A one-dimensional cluster A₂BC with contact forces

The real line holds two bosons A of mass 1, one particle B of mass 1 and one particle C of mass 9. H = Σpᵢ²/2mᵢ + Σgᵢⱼδ(xᵢ − xⱼ) over six pairs (ħ = 1), where g(AA) = −1, g(AB) = −2, g(AC) = −1 and g(BC) = −1. Is A₂BC stable, and where is the bottom E of its spectrum?

Decimal bounds, including those on the margin of stability, are rounded outwards (lower ones down, upper ones up). Percentages come from the printed bounds.

A pair of reduced mass μ has the cusp exp(−κ|x|), with κ = −μg: κ(AA) = 1 × 1/2 = 1/2, κ(AB) = 2 × 1/2 = 1, κ(AC) = 1 × 9/10 = 9/10 and κ(BC) = 1 × 9/10 = 9/10. So A₂ is bound at −½ × 1/2 × 1 = −1/4, AB is bound at −½ × 1 × 2 = −1, AC is bound at −½ × 9/10 × 1 = −9/20 and BC is bound at −½ × 9/10 × 1 = −9/20.

Hall–Post: the internal kinetic energy is the sum of the pairs' relative ones with weights (mᵢ + mⱼ)/12, and each weight divides that pair's energy. That gives E ≥ −(1/4)/(1/6) − 2 × 1/(1/6) − 2 × (9/20)/(5/6) − (9/20)/(5/6) = −378/25 = −15.1200.

Barta: E is at least the least Hψ/ψ of any positive ψ. The product ψ of the six cusps cancels every δ, and decays in each gap at the rate a = Σκ of the pairs spanning it. With vᵢ = −∂ᵢ ln ψ/mᵢ, the six orderings up to reflection have
ordering | a | v | Hψ/ψ = −Σ½mv² | probability, rounded to sum to 1
AABC | 12/5, 19/5, 27/10 | −12/5, −7/5, 11/10, 3/10 | −72/25 − 49/50 − 121/200 − 81/200 = −487/100 | 0.1562
AACB | 12/5, 19/5, 29/10 | −12/5, −7/5, 1/10, 29/10 | −72/25 − 49/50 − 9/200 − 841/200 = −811/100 | 0.1454
ABAC | 12/5, 33/10, 27/10 | −12/5, −9/10, 3/5, 3/10 | −72/25 − 81/200 − 9/50 − 81/200 = −387/100 | 0.1799
ABCA | 12/5, 33/10, 12/5 | −12/5, −9/10, 1/10, 12/5 | −72/25 − 81/200 − 9/200 − 72/25 = −621/100 | 0.2023
ACAB | 12/5, 33/10, 29/10 | −12/5, −1/10, 2/5, 29/10 | −72/25 − 9/200 − 2/25 − 841/200 = −721/100 | 0.1674
BAAC | 29/10, 33/10, 27/10 | −29/10, −2/5, 3/5, 3/10 | −841/200 − 2/25 − 9/50 − 81/200 = −487/100 | 0.1488
The least value, in AACB, proves E ≥ −811/100 = −8.1100. The probabilities go as 1/Πa, and averaging with their unrounded values gives E ≤ −5.8241.

The v need not be a gradient. Squaring ∂ᵢ + mᵢvᵢ proves E ≥ −max Σ½mv² whenever the separation speeds of two neighbours, before and after their exchange, add up to at least −2g: 2 for AA, 4 for AB, 2 for AC and 2 for BC. The optimum rounds to this, with v reversed and negated in mirror images.
ordering | v | Σ½mv²
AABC | −2.69, −1.69, 0.6, 0.42 | 6.0199
AACB | −2.24, −1.24, 0.13, 2.31 | 6.0217
ABAC | −2.9, −1.31, 0.4, 0.43 | 5.9751
ABCA | −2.57, −0.85, 0.15, 2.12 | 6.01215
ACAB | −1.99, −0.14, 0.49, 2.77 | 6.02475
BAAC | −3.16, −0.75, 0.25, 0.4 | 6.0253
In ABCA, for instance, AB has 1.72 + 2.28 = 4 with BACA, BC has 1 + 1 = 2 with ACBA and CA has 1.97 + 0.03 = 2 with ABAC. Hence E ≥ −6.0253.

For an upper bound, let the rate in a gap depend freely on the two groups that it separates: a = 2.4 for A–ABC, 2.8 for B–A₂C, 3.2 for C–A₂B, 3.8 for A₂–BC and 3.5 for AB–AC.
ordering | probability | v | Σ½mv² | contacts Σga
AABC | 0.1460 | −2.4, −1.4, 0.6, 16/45 | 4.609 | −2.4 − 7.6 − 3.2 = −13.2
AACB | 0.1669 | −2.4, −1.4, 1/9, 2.8 | 7.836 | −2.4 − 3.8 − 2.8 = −9
ABAC | 0.1586 | −2.4, −1.1, 0.3, 16/45 | 4.099 | −4.8 − 7 − 3.2 = −15
ABCA | 0.2114 | −2.4, −1.1, 11/90, 2.4 | 6.432 | −4.8 − 3.5 − 2.4 = −10.7
ACAB | 0.1812 | −2.4, −11/90, 0.7, 2.8 | 7.112 | −2.4 − 3.5 − 5.6 = −11.5
BAAC | 0.1359 | −2.8, −0.7, 0.3, 16/45 | 4.779 | −5.6 − 3.5 − 3.2 = −12.3
The unrounded entries give E ≤ −5.8968, and sums of 3, 8 and 24 such functions, with identical particles told apart and then symmetrized, give −5.9124, −5.9429 and −5.9561 (0.99 s).

Against E ≤ −5.9561, relative gaps are 154% for Hall–Post, 36% for Barta and 0.98% for the unrounded v, whose bound is −6.0145 (10 ms). Uncertified, the optimum's multipliers (and the trial state) give probability 0.228 (0.220) to ABCA, 0.212 (0.198) to ACAB and 0.198 (0.182) to AACB, the trial state's three likeliest orderings, while ⟨δ⟩ is 1.22 (1.22) for AA, 1.48 (1.46) for AB, 1.59 (1.59) for AC and 1.70 (1.67) for BC.

The same bound on the fragments gives thresholds of at least −2.8728 for C + A₂B, at least −2.5855 for A + ABC, at least −1.5439 for B + A₂C, −29/20 for AB + AC and −7/10 for A₂ + BC. So A₂BC is stable, by at least 3.0833, or about 52% of |E|.